Building the Kantorovich potential of six electrons on 8 sites of a triangular lattice

A finite lattice model has six electrons, at most two per site. Along two unit vectors at 60°, the sites are A (2,0), B (3,0), C (2,1), D (0,2), E (1,2), F (2,2), G (0,3), H (1,3):

    A B
     C
  D E F
   G H

The Coulomb pair energy 60/r is rounded to w = 60, 35, 30, 23, 20 at squared distances r² = 1, 3, 4, 7, 9. A pair on one site has w = 90. The mean occupations are ρ = A 0.45, B 0.55, C 0.65, D 0.55, E 0.75, F 1, G 0.9, H 1.15. A plan is a mixture of configurations (lists of occupied sites) with these means, and V is the least mean repulsion of any plan. No quantum state with these occupations has less.

The pair energies are
   A  B  C  D  E  F  G  H
A 90 60 60 30 35 30 23 23
B    90 60 23 30 35 20 23
C       90 35 60 60 30 35
D          90 60 30 60 35
E             90 60 60 60
F                90 35 60
G                   90 60
H                      90

Given any potential u on the sites, call a configuration's repulsion minus its sum of u its net energy. If c is the lowest of the 784 net energies, averaging gives V ≥ c + Σ u_i ρ_i. Start from u = 0. The lowest configuration is ABDFGH, so V ≥ c = 60 + 30 + 30 + 23 + 23 + 23 + 35 + 20 + 23 + 30 + 60 + 35 + 35 + 60 + 60 = 547.

If every lowest configuration has at most k electrons in a set S, but ρ(S) > k, raising u on S by δ gains δ(ρ(S) − k), until a fuller configuration ties. Each step scans many sets for an S with a large gain. It lists the configurations that are lowest, then one that ties with them soonest and its present net energy.
1. S = CEFGH has ρ = 4.45 but gets 3 from ABDFGH. ABFFGG has 4 there, at 596, so δ = 49. Now u = (0, 0, 49, 0, 49, 49, 49, 49), c = 400, V ≥ 618.05.
2. S = EH has ρ = 1.9 but gets at most 1 from ABDFGH, ABFFGG. ABEFGH has 2 there, at 614 − 49 − 49 − 49 − 49 = 418, so δ = 18. Now u = (0, 0, 49, 0, 67, 49, 49, 67), c = 382, V ≥ 634.25.
3. S = DEFGH has ρ = 4.35 but gets 4 from ABDFGH, ABEFGH. ADFFGH has 5 there, at 631 − 49 − 49 − 49 − 67 = 417, so δ = 35. Now u = (0, 0, 49, 35, 102, 84, 84, 102), c = 242, V ≥ 646.5.
4. S = CE has ρ = 1.4 but gets at most 1 from ABDFGH, ABEFGH, ADFFGH, BDFFGH, BDFGHH. BCEFGH has 2 there, at 688 − 49 − 102 − 84 − 84 − 102 = 267, so δ = 25. Now u = (0, 0, 74, 35, 127, 84, 84, 102), c = 217, V ≥ 656.5.
5. S = FH has ρ = 2.15 but gets 2 from ABEFGH, BCEFGH, BCEGHH. BDEFHH has 3 there, at 684 − 35 − 127 − 84 − 102 − 102 = 234, so δ = 17. Now u = (0, 0, 74, 35, 127, 101, 84, 119), c = 183, V ≥ 659.05.
6. S = ACD has ρ = 1.65 but gets 1 from ABEFGH, BCEFGH, BCEGHH, BDEFHH. ACEFGH has 2 there, at 691 − 74 − 127 − 101 − 84 − 119 = 186, so δ = 3. Now u = (3, 0, 77, 38, 127, 101, 84, 119), c = 180, V ≥ 661.
7. S = DG has ρ = 1.45 but gets 1 from ABEFGH, ACEFGH, BCEFGH, BCEGHH, BDEFHH. BCDFGH has 2 there, at 601 − 77 − 38 − 101 − 84 − 119 = 182, so δ = 2. Now u = (3, 0, 77, 40, 127, 101, 86, 119), c = 178, V ≥ 661.9.

The lowest configurations can now be mixed into ρ, and such a plan attains the bound:
probability | configuration | repulsion | sum of u
0.4 | ACEFGH | 691 | 513
0.2 | BCDFGH | 601 | 423
0.2 | BDEFGH | 651 | 473
0.1 | BDEFHH | 684 | 506
0.05 | ABEFGH | 614 | 436
0.05 | CDFGHH | 720 | 542
Hence V = 0.4·691 + 0.2·601 + 0.2·651 + 0.1·684 + 0.05·614 + 0.05·720 = 661.9, which is 247.97 below the mean field, ½Σ_ij w_ij ρ_i ρ_j ≈ 909.87. Relative to that 247.97, the gap was 46% initially, 11% after step 2, 2.2% after step 4 and 0.36% after step 6.

A state with this density exceeds V by its mean net energy above c. The next configurations are ACFGHH (1 above), ACDFGH (2 above), ADFFGH (3 above), ACDFHH (4 above), ACFGGH (4 above) and ADEFHH (4 above), which ties with two others. So any state with this density, quantum or classical, whose repulsion is at most 662 has at least 90% of its probability on the eight lowest ones.